A particle in an undecomino

· · · A B
C D E F ·
G H · · ·
I J K · ·

A to K are unit squares. Bound the lowest eigenvalue λ of the continuum −∇² in the lettered region, with ψ = 0 on its walls. Is the five-point finite-difference eigenvalue a bound here?

Bounds are rounded outwards (lower ones down, upper ones up). Gaps and percentages come from the printed bounds.

Enlarging the region lowers λ, so the enclosing 5×4 box gives λ ≥ π²(1/25 + 1/16) ≥ 1.011. Rounding it into a disc of the same area 11 also lowers it (Faber–Krahn), so λ ≥ 2.4048²π/11 ≥ 1.651. Along a wall-to-wall chord of length ℓ, the kinetic energy is at least π²/ℓ² per unit probability. Summed over the axis-parallel chords through a point, 1/ℓ² is 1/16 + 1/9 = 25/144 in C and D; 1/9 + 1/9 = 2/9 in I and J; 1/16 + 1/4 = 5/16 in F; 1/9 + 1/4 = 13/36 in G and H; 1/4 + 1/4 = 1/2 in A; 1/16 + 1 = 17/16 in E; and no less in B and K. So λ ≥ 25π²/144 ≥ 1.713.

The inscribed 2×3 rectangle CDGHIJ gives λ ≤ 13π²/36 ≤ 3.565. A better trial state mixes the normalized ground states of three rectangles, each extended by zero: u₁ on CDGHIJ (2×3, level 3.565), u₂ on CDEF (4×1, level 10.49) and u₃ on IJK (3×1, level 10.97). Where they overlap, (∫uᵢuⱼ, ∫∇uᵢ·∇uⱼ) is (0.214, 0.369) for u₁u₂; (0.290, 0.637) for u₁u₃. These are rounded to the safe side, and ψ = 50u₁ + 3u₂ + 3u₃ has ∫ψ² ≥ 2669.2 and ∫|∇ψ|² ≤ 9407.44, so λ ≤ 3.525.

Hersch's method gives each shared edge its own number p, and adds p∫ψ² over that edge to the energy on one side and −p∫ψ² on the other, which changes nothing in total. Each square then separates into intervals with these Robin coefficients at their ends (∞ at walls), and λ is at least the lowest square's level. The table gives each interval's two coefficients and its ground state, with rounded constants and coordinates measured within the square, and adds up the exact levels, each rounded down.

square | x ends: ground state | y ends: ground state | level ≥
A | (∞, 2.59): sin(2.40x) | (−1.7, ∞): sinh(1.55(1−y)) | 5.73 − 2.42 = 3.31
B | (−2.59, ∞): sinh(2.56(1−x)) | (∞, ∞): sin(πy) | −6.55 + 9.86 = 3.31
C | (∞, −0.09): sin(1.51x) | (−0.63, ∞): sin(1.02(1−y)) | 2.28 + 1.03 = 3.31
D | (0.09, 2.55): sin(1.20(1−x) + 0.44) | (−0.29, ∞): sin(1.36(1−y)) | 1.45 + 1.85 = 3.30
E | (−2.55, 1.49): cosh(2.56(1−x) + 0.67) | (∞, ∞): sin(πy) | −6.55 + 9.86 = 3.31
F | (−1.49, ∞): sinh(1.27(1−x)) | (∞, 1.7): sin(2.22y) | −1.63 + 4.94 = 3.31
G | (∞, −0.15): sin(1.47x) | (0.63, 0.63): cos(1.07y − 0.53) | 2.15 + 1.13 = 3.28
H | (0.15, ∞): sin(1.66(1−x)) | (0.29, 0.29): cos(0.744y − 0.37) | 2.75 + 0.55 = 3.30
I | (∞, −0.09): sin(1.51x) | (∞, −0.63): sin(1.02y) | 2.28 + 1.03 = 3.31
J | (0.09, 2.59): sin(1.21(1−x) + 0.44) | (∞, −0.29): sin(1.36y) | 1.46 + 1.85 = 3.31
K | (−2.59, ∞): sinh(2.56(1−x)) | (∞, ∞): sin(πy) | −6.55 + 9.86 = 3.31

Hence λ ≥ 3.28, set by G. Subdividing tightens this. Each row below uses the optimal p on its grid for the lower bound, and Rayleigh–Ritz with piecewise biquadratic functions for the upper one. Graded parts grow as 1:3:5:… from both ends.

parts per side | numbers p | functions | lower | upper | gap/upper | time
1 | 12 | 25 | 3.30 | 3.46 | 4.6% | 5 ms
2 equal | 68 | 137 | 3.347 | 3.420 | 2.1% | 10 ms
4 equal | 312 | 625 | 3.378 | 3.413 | 1.0% | 30 ms
8 equal | 1328 | 2657 | 3.395 | 3.410 | 0.44% | 90 ms
8 graded | 1328 | 2657 | 3.4014 | 3.4085 | 0.21% | 90 ms
16 graded | 5472 | 10945 | 3.4061 | 3.4082 | 0.062% | 0.4 s

The certificate's 3.28 closes 92% of the gap between the chords' 1.713 and the upper bound 3.4082.

On a box, the five-point Laplacian always underestimates λ. On this region it gives, in floating point:

spacing | inner points | eigenvalue | verdict
1/2 | 25 | 3.3478 | too low
1/3 | 70 | 3.3976 | too low
1/4 | 137 | 3.4101 | too high
1/6 | 337 | 3.4151 | too high
1/8 | 625 | 3.4150 | too high
1/12 | 1465 | 3.4135 | too high
1/16 | 2657 | 3.4123 | too high
1/24 | 6097 | 3.4109 | too high

It errs on both sides, so it is no bound of either kind.